Bounds on the lowest ²T₂ and ⁴T₁ levels of HeH₄³⁺ (centred tetrahedron, R = 2 bohr)

Three electrons move in the continuum around fixed nuclei: H(1), H(2), H(3) and H(4) form a regular tetrahedron, at a distance R from He at its centre, where R = 2. In atomic units Ĥ = h₁ + h₂ + h₃ + 1/r₁₂ + 1/r₁₃ + 1/r₂₃, with h = −∇²/2 − 2/r_He − 1/r_H(1) − 1/r_H(2) − 1/r_H(3) − 1/r_H(4). Energies omit the nuclear repulsion, 4·2/2 + 6·1/3.266 ≈ 5.837. The point group is Td, with He at (0, 0, 0) and H(1) at (1.15, 1.15, 1.15) and the others placed by symmetry. In each of the sectors ²T₂ (transforming like z) and ⁴T₁ (transforming like z(x² − y²)), the levels are E₀ ≤ E₁ ≤ …, with each multiplet counted once. Enclose E₀.

Bounds are rounded outwards (lower ones and ρ down, upper ones up). Percentage gaps come from the printed numbers.

The simplest bound unites the centres. With the hydrogen-like g_A = −∇²/2 − 6/r_A, h = (1/3)g_He + (1/6)g_H(1) + (1/6)g_H(2) + (1/6)g_H(3) + (1/6)g_H(4), so dropping the repulsion and filling each g's shells gives at least −40.5 for doublets (1s² 2s) and −27 for quartets (1s 2s 2p). The states of h below −0.89 are counted by the eigenvalues above 1 of its Birman–Schwinger kernel. Expanding that in 1925 Sturmians, with a bound on the rest, shows that eigenvalue number 27 is at most 0.968, so there are only 26: 4×a₁ + 5×t₂ + 2×e + t₁. Gaussian orbitals |i⟩ approximate those, and 2×t₂ + 2×a₁ + e more allow for correlation. Bounds on their residuals prove h ≥ Σ eᵢ|i⟩⟨i| − 0.89(1 − P), where P projects on all 36. These are the main ones used below, with their radius about the centre of charge, their mean inverse distance from each kind of centre (which shows where they sit) and their e:

orbital | √⟨r²⟩ | ⟨1/r_He⟩ | ⟨1/r_H(1)⟩ | e
1a₁ | 0.864 | 2.00 | 0.50 | −4.004
1t₂ | 1.93 | 0.64 | 0.54 | −2.414
2a₁ | 2.17 | 0.79 | 0.52 | −2.261
2t₂ | 2.37 | 0.52 | 0.46 | −1.703
1e | 2.6 | 0.45 | 0.39 | −1.526
3t₂ | 3.4 | 0.44 | 0.34 | −1.321
1t₁ | 3.5 | 0.33 | 0.33 | −1.073
4t₂ | 3.6 | 0.33 | 0.32 | −1.058

Without repulsion a configuration has its bare energy, the sum of its e. Bazley's projection restores part of the repulsion: by Cauchy–Schwarz, 1/r₁₂ is at least the operator that is (Q r₁₂ Q)⁻¹ on a set Q of orbital pairs and 0 elsewhere. One use of it is to split Ĥ into pairs, as half the sum of hᵢ + hⱼ + 2/rᵢⱼ. Each term is then above −5.417 (³T₂) as a triplet and −6.119 (¹A₁) as a singlet. That gives (3/4)(−5.417 − 6.119) ≥ −8.652 for doublets, which have on average 3/2 pairs of each kind, and (3/2)(−5.417) ≥ −8.126 for quartets, whose three pairs are all triplets. With the three projected repulsions kept together, a state with an electron outside P is only known to lie above the other two electrons' bound plus that electron's −0.89. That is a ceiling on the bounds, at −6.975 − 0.89 = −7.865 for doublets and −5.897 − 0.89 = −6.787 for quartets. With all pairs in Q, the sectors with the lowest bounds are:

sector | lowest configuration | bare | configurations | E₀ ≥
²T₂ | (1a₁)² 1t₂ | −4.004 − 4.004 − 2.414 = −10.422 | 2083 | −8.378
²A₁ | (1a₁)² 2a₁ | −4.004 − 4.004 − 2.261 = −10.269 | 792 | −8.255
²E | (1a₁)² 1e | −4.004 − 4.004 − 1.526 = −9.534 | 1301 | ceiling
²T₁ | (1a₁)² 1t₁ | −4.004 − 4.004 − 1.073 = −9.081 | 1797 | ceiling
⁴T₁ | 1a₁ (1t₂)² | −4.004 − 2.414 − 2.414 = −8.832 | 881 | −7.428
⁴T₂ | 1a₁ 1t₂ 2a₁ | −4.004 − 2.414 − 2.261 = −8.679 | 919 | −7.341
⁴A₁ | 1a₁ 1t₂ 2t₂ | −4.004 − 2.414 − 1.703 = −8.121 | 313 | −6.856
⁴E | 1a₁ 1t₂ 2t₂ | −4.004 − 2.414 − 1.703 = −8.121 | 576 | −6.793
⁴A₂ | 1a₁ 1t₂ 1t₁ | −4.004 − 2.414 − 1.073 = −7.491 | 275 | ceiling

The next bare energies in ²T₂ are (1a₁)² 2t₂ at −9.711, (1a₁)² 3t₂ at −9.329 and (1a₁)² 4t₂ at −9.066. The next bare energies in ⁴T₁ are 1a₁ 1t₂ 2t₂ at −8.121, 1a₁ 1t₂ 1e at −7.944 and 1a₁ 1t₂ 3t₂ at −7.739. With Q limited to pairs of the lowest orbitals (45 s in all), the ceiling and the first two levels' bounds are:

orbitals | ²T₂ ceiling | E₀ ≥ | E₁ ≥ | ⁴T₁ ceiling | E₀ ≥ | E₁ ≥
4 | −7.974 | −8.788 | −8.507 | −7.156 | −7.640 | −7.497
5 | −7.935 | −8.749 | −8.477 | −6.819 | −7.633 | −7.487
8 | −7.932 | −8.470 | −8.364 | −6.815 | −7.482 | −7.452
13 | −7.926 | −8.451 | −8.095 | −6.801 | −7.456 | −6.985
18 | −7.917 | −8.443 | −8.086 | −6.801 | −7.455 | −6.970
26 | −7.916 | −8.440 | ceiling | −6.800 | −7.452 | −6.841
30 | −7.896 | −8.410 | ceiling | −6.790 | −7.436 | −6.831
36 | −7.865 | −8.378 | ceiling | −6.787 | −7.428 | −6.821

For a normalized ψ of K symmetrized correlated Gaussians, λ = ⟨Ĥ⟩ is an upper bound and r = (Ĥ − λ)ψ is the residual. If λ < ρ ≤ E₁, then (Ĥ − E₀)(Ĥ − ρ) ≥ 0, which gives Temple's E₀ ≥ λ − ‖r‖²/(ρ − λ). Even with half its kinetic energy, h is certified to stay above −6.8. So with T the electrons' kinetic energy and any s > 0, Ĥ + c ≥ (T + s)/2 for c = 20.4 + s/2. Dividing the product by Ĥ + c discounts the residual's short wavelengths, and gives the weighted bound E₀ ≥ λ − μ(ρ + c)/(ρ − λ) for a certified μ ≥ 2⟨r|(T + s)⁻¹|r⟩. Both norms are rounded up far enough to cover the rounding of λ.

²T₂ has ρ = −7.865, s = 5 and c = 22.9:

K | λ | ‖r‖² | μ | Temple's bound | weighted bound | seconds
1 | −7.878 | 7.56 | 0.518 | −589.5 | −606.965 | 0.3
2 | −8.123 | 6.84 | 0.212 | −34.7 | −20.478 | 0.5
4 | −8.219 | 5.00 | 0.102 | −22.4 | −12.552 | 1.1
8 | −8.261 | 3.90 | 0.0486 | −18.11 | −10.107 | 3.3
16 | −8.285 | 2.40 | 0.0212 | −14.00 | −9.044 | 10
32 | −8.294 | 1.46 | 0.00755 | −11.70 | −8.559 | 35
64 | −8.2972 | 0.937 | 0.00211 | −10.47 | −8.3707 | 140

In the last row ρ − λ = 0.4322, so the weighted bound subtracts 0.00211·15.035/0.4322 ≤ 0.0735.

⁴T₁ has ρ = −6.821, s = 5 and c = 22.9:

K | λ | ‖r‖² | μ | Temple's bound | weighted bound | seconds
1 | −7.021 | 4.68 | 0.402 | −30.5 | −39.340 | 0.2
2 | −7.247 | 4.98 | 0.193 | −19.0 | −14.532 | 0.4
4 | −7.350 | 3.86 | 0.0791 | −14.65 | −9.755 | 1.0
8 | −7.390 | 2.77 | 0.0300 | −12.26 | −8.238 | 3.6
16 | −7.403 | 1.44 | 0.0102 | −9.88 | −7.685 | 9.3
32 | −7.4079 | 0.987 | 0.00333 | −9.09 | −7.4992 | 33
64 | −7.4093 | 0.550 | 0.000872 | −8.345 | −7.4332 | 130

In the last row ρ − λ = 0.5883, so the weighted bound subtracts 0.000872·16.079/0.5883 ≤ 0.0239.

Here are the lower bounds together. In brackets is each one's gap to the best upper bound, relative to the ionization energy (the ion's ground energy, from a separate trial function, less this level's upper bound: −6.903 + 8.297 = 1.394 for ²T₂) and the mean electron repulsion (1.314 for ⁴T₁).

method | ²T₂ | ⁴T₁
united centres | −40.5 (2310%) | −27 (1491%)
bare | −10.422 (152%) | −8.832 (108%)
pairs | −8.652 (25%) | −8.126 (55%)
Bazley, 36 orbitals | −8.378 (5.8%) | −7.428 (1.4%)
Temple | −10.47 (156%) | −8.345 (71%)
weighted | −8.3707 (5.3%) | −7.4332 (1.8%)
E₀ ∈ | [−8.3707, −8.2972] | [−7.428, −7.4093]

⁴T₁ − ²T₂ is in [0.8692, 0.9614], and the first row whose bound on ⁴T₁ proves that order is "pairs". Adding at least 5.837 for the centres puts ²T₂ above −2.534, at least 0.813 above separated ground-state He + H + H⁺ + H⁺ + H⁺ (at most −(2 − 5/16)² − 1/2 ≤ −3.347, by a screened 1s² trial function). Adding at least 5.837 for the centres puts ⁴T₁ above −1.591, at least 1.409 above separated ground-state He⁺ + H + H + H⁺ + H⁺ (−2 − 1/2 − 1/2 = −3). The lowest doublet is ²T₂, as the same methods give ²A₁ ≥ −8.255 and at least −7.865 in every other sector. The lowest quartet is ⁴T₁, as the same methods give ⁴T₂ ≥ −7.341, ⁴A₁ ≥ −6.856, ⁴E ≥ −6.793 and at least −6.787 in every other sector. The last trial functions have these means, which are not bounds (Σ runs over the electrons or their pairs, and equivalent centres are averaged):

state | kinetic energy | r₁₂ | Σ1/rᵢⱼ | Σ1/r_He | Σ1/r_H(1)
²T₂ | 3.636 | 2.15 | 1.847 | 3.823 | 1.534
⁴T₁ | 3.518 | 2.64 | 1.314 | 2.976 | 1.572